Two-dimensional H₂⁺ at a bond length of 2, odd in x: a lower bound from the local energy, built term by term

An electron moves in the xz plane around two fixed nuclei on the z axis: A, of charge 1, at z = −1, and B, of charge 1, at z = 1. Its distances are a from A and b from B. E is the lowest level that is odd in x. In atomic units, without the constant Coulomb energy between A and B,
  H = −∇²/2 + V, with V = −1/a − 1/b.
A large variational calculation gives E ≈ −0.657273 (computed), and the continuum for this symmetry starts at 0. The task is to prove a lower bound without a basis set.

The configurations are |a − b| ≤ 2 ≤ a + b. Let c = (a² + b² − 4)/(2ab), the cosine of the angle between the directions to A and B. The lowest state is unique and has no nodes beyond those that its symmetry forces, so it is χ times a function of a and b that is symmetric in a and b, where χ = x. As ∇²χ = 0, ∇²(χf) = χΔf, where Δf = ∇²f + 2∇χ·∇f/χ. Then
  |∇a|² = 1, |∇b|² = 1, ∇a·∇b = c, Δa = 3/a, Δb = 3/b.

The local energy of φ = χ exp(−S) is
  W = Hφ/φ = V + ΔS/2 − |∇S|²/2.
For any state ψ of this form, integration by parts gives ⟨ψ|H − W|ψ⟩ = ∫|∇ψ − ψ∇φ/φ|²/2 ≥ 0, so E ≥ inf W (Barta's inequality). Here S must be finite inside the region. It may have cusps, but no kink across a line, which would add a delta function to W. W is concave in the coefficients of S, so optimizing them is a convex problem with one constraint for each configuration, and only a few constraints are active. Adding a multiple of f to S changes W at the rate Δf/2 − ∇S·∇f. It can raise the best bound by at most its coefficient times the sum of these rates, weighted by the active constraints' Lagrange multipliers. Limits are for ε → 0⁺. Where W diverges, the constraint is that its leading coefficient is not negative, and the rates are those of that coefficient. The rates use the printed coefficients. Multipliers and optimized values are only computed. The multipliers add up to 1, apart from those where W diverges, and negligible ones are left out. “Proved” means that W ≥ the bound, with its denominators cleared, was verified rigorously for all configurations by Bernstein subdivision. Proved bounds are rounded down, and the gaps and their percentages come from the bounds and E as printed.

Start with S = α(a + b), for which
  W = (3α − 2)/(2a) + (3α − 2)/(2b) − α² − α²c.
With α = 0.67, E ≥ −0.9 is proved, which leaves a gap of 0.24 to the computed E.
At the optimum, the active constraints are:
  (1) a = 4, b = 2 (on the axis, on the side of B): W = −2α² + 9α/8 − 3/4, multiplier 1
  (2) a = 2 + ε, b = ε (at B): εW → 3α/2 − 1, multiplier 1

Each new term comes from a scan of simple ones, with constants sized from the variational wave function. Every candidate in turn is added, with all the coefficients roughly optimized, and one is picked by how much of the gap it closes, with a penalty for a long Δf. The other candidates shown are sampled afterwards, favouring those that gain, but leaving out any that beat it or nearly tie. Pairs of the candidates shown are tried too, though some may be skipped. A pair is kept only if it looks clearly better than those tried that include the term picked and have no tiny coefficient. The search also tries dropping a term that it added earlier, or changing any constant in it. These tries are reported only when they are adopted.

Round 1. About 30 candidates are tried for a term βf, including these:
  f = (a − b)⁶, Δf = 18(a − b)⁵/a − 18(a − b)⁵/b + 60(1 − c)(a − b)⁴.
  f = 1/(a + b), Δf = −3/(a(a + b)²) − 3/(b(a + b)²) + 4(1 + c)/(a + b)³.
  f = (a − b)², Δf = 16 − 6a/b − 6b/a − 4c.
  f = a²/(20 + a²) + b²/(20 + b²), Δf = 8/(20 + a²) − 16a²/(20 + a²)² + 8a⁴/(20 + a²)³ + 8/(20 + b²) − 16b²/(20 + b²)² + 8b⁴/(20 + b²)³.
  f = ln(2 + a²) + ln(2 + b²), Δf = 8/(2 + a²) − 4a²/(2 + a²)² + 8/(2 + b²) − 4b²/(2 + b²)².
One more from the sample is left out, because its weighted sum of rates is unreliable.
With all the coefficients optimized again:
  f | rates at (1), (2) | weighted sum | best β | bound
  (a − b)⁶ | −72, −290 | −360 | −0.0012 | −0.756
  1/(a + b) | 0.062, −0.38 | −0.32 | no gain (meaning under about 1% of what is left to gain)
  (a − b)² | −1.5, −6 | −7.5 | −0.043 | −0.672
  a²/(20 + a²) + b²/(20 + b²) | −0.20, 0 | −0.2 | no gain
  ln(2 + a²) + ln(2 + b²) | −0.92, 0 | −0.92 | no gain
Keep (a − b)², so that S = α(a + b) + β(a − b)².
With β = −0.044 and α = 0.53, E ≥ −0.6718 is proved, which leaves a gap of 0.015.
At the optimum, the active constraint is:
  (1) a = 2.46, b = 1.39 (on the side of B): multiplier 1

Round 2. About 30 candidates are tried for a term γf, including these:
  f = ln(20 + a²) + ln(20 + b²), Δf = 8/(20 + a²) − 4a²/(20 + a²)² + 8/(20 + b²) − 4b²/(20 + b²)².
  f = ln(2 + a) + ln(2 + b), Δf = 3/(a(2 + a)) − 1/(2 + a)² + 3/(b(2 + b)) − 1/(2 + b)².
  f = ab, Δf = 3a/b + 3b/a + 2c. It makes ε²W → −2γ² at a = 1/ε + 2, b = 1/ε, so γ = 0.
  f = ab/(a + b), Δf = −(8ab − 3a⁴ − 3a³b − 3ab³ − 3b⁴)/(ab(a + b)³).
The rates are left out, because not all their weighted sums are reliable.
With all the coefficients optimized again:
  f | best γ | bound
  ln(20 + a²) + ln(20 + b²) | 0.25 | −0.6608
  ln(2 + a) + ln(2 + b) | −0.18 | −0.6620
  ab/(a + b) | −0.077 | −0.6704
Keep ln(20 + a²) + ln(20 + b²), so that S = α(a + b) + β(a − b)² + γ(ln(20 + a²) + ln(20 + b²)).
With γ = 0.26, β = −0.048 and α = 0.4875, E ≥ −0.6609 is proved, which leaves a gap of 0.0036.
At the optimum, the active constraints are:
  (1) a = 2.13, b = 0.97 (on the side of B): multiplier 0.54
  (2) a = 3.05, b = 3.05 (in the midplane): multiplier 0.46
Constraint (2) lies on a = b, where
  W = −2β(b² − 2)/b² + (3α − 2)/b + 2β + 8γ/(20 + b²) − 4γb²/(20 + b²)² − 2(b² − 1)(α + 2γb/(20 + b²))²/b⁴ − (α(b² − 2)/b² + α + 2γ(b² − 2)/(b(20 + b²)) + 2γb/(20 + b²))²/2.

Round 3. About 20 candidates are tried for a term δf, including these:
  f = ln(2 + a²) + ln(2 + b²).
  f = (a − b)²/(3 + (a − b)²), Δf = 72(1 − 2a² + 4ab − 2b²)/(ab(3 + a² − 2ab + b²)³).
  f = ln(a² + b²), Δf = 8(2 + a² + b²)/(a² + b²)².
  f = 1/(a² + b²), Δf = −32/(a² + b²)³.
  f = a²/(5 + a) + b²/(5 + b), Δf = 8/(5 + a) − 7a/(5 + a)² + 2a²/(5 + a)³ + 8/(5 + b) − 7b/(5 + b)² + 2b²/(5 + b)³.
  f = (a − b)⁶.
  f = ln(a + b), Δf = 3/(a(a + b)) + 3/(b(a + b)) − 2(1 + c)/(a + b)².
With all the coefficients optimized again:
  f | rates at (1), (2) | weighted sum | best δ | bound
  ln(2 + a²) + ln(2 + b²) | 0.61, −0.63 | 0.040 | 0.0063 | −0.6606
  (a − b)²/(3 + (a − b)²) | −0.31, 0.14 | −0.10 | −0.0049 | −0.6604
  ln(a² + b²) | 0.22, −0.40 | −0.065 | −0.019 | −0.6596
  1/(a² + b²) | 0.044, 0.032 | 0.038 | 0.020 | −0.6600
  a²/(5 + a) + b²/(5 + b) | 0.45, −0.49 | 0.018 | 0.060 | −0.6603
  (a − b)⁶ | 26, 0 | 14 | 0.000036 | −0.6603
  ln(a + b) | 0.127, −0.204 | −0.025 | −0.055 | −0.6593
Keep ln(a + b), so that S = α(a + b) + β(a − b)² + γ(ln(20 + a²) + ln(20 + b²)) + δ ln(a + b).
With δ = −0.055, γ = 0.14, β = −0.045 and α = 0.5208, E ≥ −0.6594 is proved, which leaves a gap of 0.0021.
At the optimum, the active constraints are:
  (1) a = 2.9, b = 2.5 (on the side of B): multiplier 0.55
  (2) a = 2.24, b = 1.09 (on the side of B): multiplier 0.41
  (3) a = 1.66, b = 0.34 (between A and B, on the side of B): multiplier 0.04
Constraint (3) lies on a = 1 + 0.5ℓ, b = 1 − 0.5ℓ for some ℓ, where
  W = 4β + (6α + 3δ − 4)/(2(2 + ℓ)) + 6βℓ/(2 + ℓ) + (6α + 3δ − 4)/(2(2 − ℓ)) − 6βℓ/(2 − ℓ) + 4γ/(21 + ℓ + 0.25ℓ²) − γ(2 + ℓ)²/(2(21 + ℓ + 0.25ℓ²)²) + 16γ/(84 − 4ℓ + ℓ²) − 8γ(2 − ℓ)²/(84 − 4ℓ + ℓ²)² − (4βℓ + γ(2 + ℓ)/(21 + ℓ + 0.25ℓ²) − 4γ(2 − ℓ)/(84 − 4ℓ + ℓ²))²/2.

Round 4. About 17 candidates are tried for a term ηf, including these:
  f = a/(1 + a) + b/(1 + b), Δf = 3/(a(1 + a)) − 5/(1 + a)² + 2a/(1 + a)³ + 3/(b(1 + b)) − 5/(1 + b)² + 2b/(1 + b)³.
  f = 1/(a + b).
  f = 1/(a² + b²).
  f = ab/(a + b).
With all the coefficients optimized again:
  f | rates at (1), (2), (3) | weighted sum | best η | bound
  a/(1 + a) + b/(1 + b) | −0.095, −0.014, 2.0 | 0.022 | 0.015 | −0.65920
  1/(a + b) | 0.048, 0.031, −1.3 | −0.013 | −0.14 | −0.65872
  1/(a² + b²) | 0.042, 0.061, −0.75 | 0.018 | 0.0087 | −0.65918
  ab/(a + b) | −0.21, 0.14, 2.4 | 0.038 | 0.021 | −0.65900
Keep 1/(a + b), so that S = α(a + b) + β(a − b)² + γ(ln(20 + a²) + ln(20 + b²)) + δ ln(a + b) + η/(a + b).
With η = −0.14, δ = −0.2, γ = −0.01, β = −0.0426 and α = 0.573, E ≥ −0.6588 is proved, which leaves a gap of 0.0015.
At the optimum, the active constraints are:
  (1) a = 3.16, b = 2.07 (on the side of B): multiplier 0.7
  (2) a = 1.86, b = 0.8 (on the side of B): multiplier 0.3

Round 5. The term ln(20 + a²) + ln(20 + b²) now adds little, as the others alone can reach −0.65872.
Drop it, so that S = α(a + b) + β(a − b)² + δ ln(a + b) + η/(a + b).
With η = −0.13, δ = −0.19, β = −0.043 and α = 0.5695, E ≥ −0.65876 is proved, which leaves a gap of 0.0015.
At the optimum, the active constraints are:
  (1) a = 3.15, b = 2.08 (on the side of B): multiplier 0.69
  (2) a = 1.87, b = 0.8 (on the side of B): multiplier 0.31

Round 6. About 25 candidates are tried for a term γf, including these:
  f = ab. It makes ε²W → −2γ² at a = 1/ε + 2, b = 1/ε, so γ = 0.
  f = (a − b)²/(3 + (a − b)²).
  f = (a − b)⁶.
  f = ln(5 + a²) + ln(5 + b²), Δf = 8/(5 + a²) − 4a²/(5 + a²)² + 8/(5 + b²) − 4b²/(5 + b²)².
  f = ab/(a + b).
  f = a²/(2 + a²) + b²/(2 + b²), Δf = 8/(2 + a²) − 16a²/(2 + a²)² + 8a⁴/(2 + a²)³ + 8/(2 + b²) − 16b²/(2 + b²)² + 8b⁴/(2 + b²)³.
  f = ln(a² + b²).
With all the coefficients optimized again:
  f | rates at (1), (2) | weighted sum | best γ | bound
  (a − b)²/(3 + (a − b)²) | −0.085, −0.37 | −0.17 | −0.0058 | −0.65794
  (a − b)⁶ | 6.8, 30 | 14 | 0.000044 | −0.65815
  ln(5 + a²) + ln(5 + b²) | −0.324, 0.666 | −0.017 | −0.0084 | −0.65862
  ab/(a + b) | −0.195, 0.433 | −0.00032 | no gain
  a²/(2 + a²) + b²/(2 + b²) | −0.214, 0.566 | 0.028 | 0.011 | −0.65850
  ln(a² + b²) | −0.38, 0.78 | −0.020 | −0.0056 | −0.65866
Keep (a − b)²/(3 + (a − b)²), so that S = α(a + b) + β(a − b)² + δ ln(a + b) + η/(a + b) + γ(a − b)²/(3 + (a − b)²).
With γ = −0.006, η = −0.13, δ = −0.19, β = −0.04125 and α = 0.56894, E ≥ −0.65795 is proved, which leaves a gap of 0.00068.

In all, S = 0.56894(a + b) − 0.04125(a − b)² − 0.19 ln(a + b) − 0.13/(a + b) − 0.006(a − b)²/(3 + (a − b)²)
gives E ≥ −0.65795. The gap is 0.28% of the first one, and 0.10% of the binding energy. Optimized, all the terms give −0.65794, and leaving out one that was added earlier would give:
  without (a − b)²: −0.752
  without ln(a + b): −0.6635
  without 1/(a + b): −0.6603